Bazley's bounds for two particles on a sphere, with inverse-quartic repulsion

Two spin-½ fermions on the surface of a sphere in ℝ³ have H = −½(∇₁² + ∇₂²) + V, with V = 30/r⁴ along the chord r, for unit radius. E is the lowest level of symmetry ³D°, whose states are functions of r times (x₁y₂ − x₂y₁)(z₁ + z₂) + (x₁z₂ − x₂z₁)(y₁ + y₂).

Bounds are rounded outwards (lower ones down, upper ones up). Gaps come from the printed numbers.

Write the state as f(r) times the free state with orbital momenta 1 and 2. On f, H = 4 + K + V, and means ⟨…⟩ have the weight r³(4 − r²)² on [0, 2]. Here Krᵏ = ¼k(k + 8) rᵏ − k(k + 2) rᵏ⁻², so Kr² = −8 + 5r². ⟨Krᵏ⟩ = 0 gives ⟨r²⟩ = 8/5, ⟨r⁴⟩ = 16/5, ⟨r⁶⟩ = 256/35 and ⟨r⁸⟩ = 128/7.

K has eigenfunctions f₀ = 1 and f₁ = 1 − (5/8)r², at 0 and 5, and ⟨f₁²⟩ = ⟨1 − (5/4)r² + (25/64)r⁴⟩ = 1 − 2 + 5/4 = 1/4. If P projects on the first n, Schwarz's inequality gives Bazley's V ≥ P(PV⁻¹P)⁻¹P. K plus this smaller operator is an n × n matrix with all other levels untouched, so its levels are lower bounds. V⁻¹ = r⁴/30 needs
⟨f₀|r⁴|f₀⟩ = ⟨r⁴⟩ = 16/5
⟨f₀|r⁴|f₁⟩ = ⟨r⁴ − (5/8)r⁶⟩ = 16/5 − 32/7 = −48/35
⟨f₁|r⁴|f₁⟩ = ⟨r⁴ − (5/4)r⁶ + (25/64)r⁸⟩ = 16/5 − 64/7 + 50/7 = 6/5.
Normalized, V⁻¹ ≈ [[0.1067, −0.09143], [−0.09143, 0.1600]], which is inverted before rounding.
n = 1 gives the level 30/(16/5) ≈ 9.375, but f₁ stays at 5, so only E − 4 ≥ 5.
For n = 2, inverting and adding K gives [[18.375, 10.500], [10.500, 17.250]], with lowest eigenvalue 17.8125 − √(0.5625² + 10.500²) ≈ 7.297 < 12, so E − 4 ≥ 7.297.

Against the weight's r³, ⟨r⁻⁴⟩ diverges, so first-order theory gives no upper bound. Here are the bounds on E − 4, with gaps relative to V's shift of this level, about 7.56.
n | lower | below the final upper bound
1 | 5.000 | 34%
2 | 7.297 | 3.5%
4 | 7.56053 | 0.0074%
8 | 7.561077 | 0.00021%
16 | 7.5610925121 | 7.8×10⁻⁸%
32 | 7.56109251700 | 1.3×10⁻⁸%
Inner projections and Rayleigh–Ritz on 16 powers of r, odd ones included and the trial ones starting at r (0.10 s), give 7.5610925164 ≤ E − 4 ≤ 7.5610925180. Altogether 11.56109251700 ≤ E ≤ 11.5610925180.